Gap of a frustration-free condensate with 4 modes

N bosons with annihilators a, b, c, d have the Hamiltonian H/N, where H = 3B₁†B₁ + B₂†B₂ + 2B₃†B₃ + 2B₄†B₄ + 2B₅†B₅ + 3B₆†B₆ + B₇†B₇ and
B₁ = a² − b²
B₂ = ab − b²
B₃ = ac − bc
B₄ = ad − bc
B₅ = ad − bd
B₆ = c² − cd
B₇ = cd − d²
Bound the least nonzero level Δ as N → ∞.

All bounds are rounded outwards (lower ones down, upper ones up). The percentage width comes from the printed bounds.

H is a sum of positive terms hᵢⱼ, one for each pair of particles. On monomials in the creation operators it acts by differentiation, and is an integer matrix. It conserves n(c) + n(d). Two particles: H = [[6,0,−6], [0,1,−2], [−6,−1,8]] on a²,ab,b²; H = [[2,0,−2,0], [0,4,−2,−2], [−2,−2,4,0], [0,−2,0,2]] on ac,ad,bc,bd; H = [[6,−3,0], [−6,4,−2], [0,−1,2]] on c²,cd,d². So a pair term has norm at most 13.179.

Upper bounds. A condensate φ on which every B vanishes has zero energy. Move one boson to an eigenvector of the weighted sum of ∇B∇Bᵀ/|φ|². That state is an eigenstate of H/N up to an error of order 1/√N, so each nonzero eigenvalue x is at least Δ. A search for condensates with low x gave these examples. By amplitudes a:b:c:d,
1:1:0:0 has [[13,−13,0,0], [−13,13,0,0], [0,0,2,−2], [0,0,−2,2]]/2, x²(x − 2)(x − 13) = 0, so Δ ≤ 2.
0:0:1:1 has [[3,−3,0,0], [−3,3,0,0], [0,0,2,−2], [0,0,−2,2]], x²(x − 4)(x − 6) = 0, so Δ ≤ 4.
6:6:1:1 has [[237,−237,−6,6], [−237,237,6,−6], [−6,6,38,−38], [6,−6,−38,38]]/37, x²(1369x² − 20350x + 35880) = 0, so Δ ≤ 2.045.
1:1:1:1 has [[19,−19,−2,2], [−19,19,2,−2], [−2,2,6,−6], [2,−2,−6,6]]/4, x²(2x² − 25x + 55) = 0, so Δ ≤ (25 − √185)/4 ≤ 2.850.
1:1:2:2 has [[37,−37,−4,4], [−37,37,4,−4], [−4,4,18,−18], [4,−4,−18,18]]/10, x²(x² − 11x + 26) = 0, so Δ ≤ (11 − √17)/2 ≤ 3.439.

Lower bounds. H² sums products of pair terms that coincide (≥ 0), share one particle (T) or are disjoint (R ≥ 0). If T + tR ≥ κH for n particles and some fixed t, averaging over the n-subsets of N particles gives T + tR(n − 3)/(N − 3) ≥ κH(N − 2)/(n − 2). For large N the left side is at most H², so Δ ≥ κ/(n − 2). For n = 3, κ is the least generalized eigenvalue away from the zero mode. On the classes of connected states on which H acts:
a³,a²b,ab²,b³: H = [[18,0,−6,0], [0,8,−2,−18], [−18,−2,10,−6], [0,−6,−2,24]], T = [[216,0,−84,36], [0,98,6,−312], [−252,6,116,−114], [36,−104,−38,390]], 7κ³ − 228κ² + 2161κ − 5184 = 0, κ = 3.642
a²c,a²d,abc,abd,b²c,b²d: H = [[10,0,−2,0,−6,0], [0,14,−2,−2,0,−6], [−4,−4,7,0,−6,0], [0,−4,0,7,−4,−6], [−6,0,−3,−2,16,0], [0,−6,0,−3,0,12]], T = [[56,0,−10,12,−60,0], [0,128,−26,−18,20,−60], [−20,−52,48,12,−72,24], [24,−36,12,48,−60,−48], [−60,20,−36,−30,168,4], [0,−60,12,−24,4,80]], 336κ⁵ − 10439κ⁴ + 115309κ³ − 515680κ² + 595838κ + 989040 = 0, κ = −0.8690
ac²,acd,ad²,bc²,bcd,bd²: H = [[10,−3,0,−4,0,0], [−6,10,−2,−4,−4,0], [0,−1,10,0,−2,−4], [−4,−2,0,14,−3,0], [0,−4,−4,−6,10,−2], [0,0,−4,0,−1,6]], T = [[64,−26,0,−60,24,0], [−52,76,−20,−16,−40,16], [0,−10,72,16,−16,−36], [−60,−8,16,136,−38,0], [48,−40,−32,−76,76,−12], [0,8,−36,0,−6,32]], 535κ⁵ − 16790κ⁴ + 194516κ³ − 1017096κ² + 2298944κ − 1621120 = 0, κ = 1.243
c³,c²d,cd²,d³: H = [[18,−6,0,0], [−18,14,−8,0], [0,−8,10,−6], [0,0,−2,6]], T = [[270,−132,42,0], [−396,242,−120,30], [126,−120,98,−60], [0,10,−20,30]], 2κ³ − 57κ² + 404κ − 720 = 0, κ = 2.739
That proves nothing.
For n = 4, t = 1, κ is the least generalized eigenvalue away from the zero mode. On the classes of connected states on which H acts:
a⁴,a³b,a²b²,ab³,b⁴: H = [[36,0,−6,0,0], [0,21,−2,−18,0], [−36,−3,18,−6,−36], [0,−18,−4,27,−12], [0,0,−6,−3,48]], T + R = [[1080,0,−240,36,216], [0,546,−12,−600,288], [−1440,−18,600,−72,−1800], [144,−600,−48,798,−648], [216,72,−300,−162,1944]], κ = 9.105
the 8 states connected to a³c: κ = 1.309
the 9 states connected to a²c²: κ = 2.317
the 8 states connected to ac³: κ = 3.949
c⁴,c³d,c²d²,cd³,d⁴: H = [[36,−9,0,0,0], [−36,30,−14,0,0], [0,−21,24,−15,0], [0,0,−10,18,−12], [0,0,0,−3,12]], T + R = [[1296,−504,120,0,0], [−2016,1248,−624,192,0], [720,−936,816,−504,144], [0,192,−336,384,−288], [0,0,24,−72,144]], 35κ⁴ − 3264κ³ + 97344κ² − 1072128κ + 3575808 = 0, κ = 5.946
So Δ ≥ 0.654.

Lower bounds on Δ as n grows. Knabe's version uses only the n-particle gap ε and the pair term's norm, and the other columns are κ/(n − 2):
n | largest matrix | gap ε of H ≥ | Knabe (ε − 13.179)/(n − 2) | t = 0 | t = 1 | t = 100 | seconds
3 | 6 | 3.477 | none | fails (≈ −0.87) | fails (≈ −0.87) | fails (≈ −0.87) | 0.02
4 | 9 | 5.544 | none | 0.651 | 0.654 | 0.663 | 0.05
5 | 12 | 7.571 | none | 1.13 | 1.13 | 1.13 | 0.07
7 | 20 | 11.59 | none | 1.49 | 1.49 | 1.50 | 0.09
10 | 36 | 17.6 | 0.552 | 1.69 | 1.69 | 1.69 | 0.2
15 | 72 | 27.61 | 1.11 | 1.81 | 1.81 | 1.81 | 0.3
25 | 182 | 47.62 | 1.49 | 1.89 | 1.89 | 1.89 | 2

So 1.89 ≤ Δ ≤ 2, a width of 5.5% of the upper bound. A worst state (uncertified) at n = 25, t = 100 has mean composition 48:48:2:2%, against 50:50:0:0% for the best condensate above.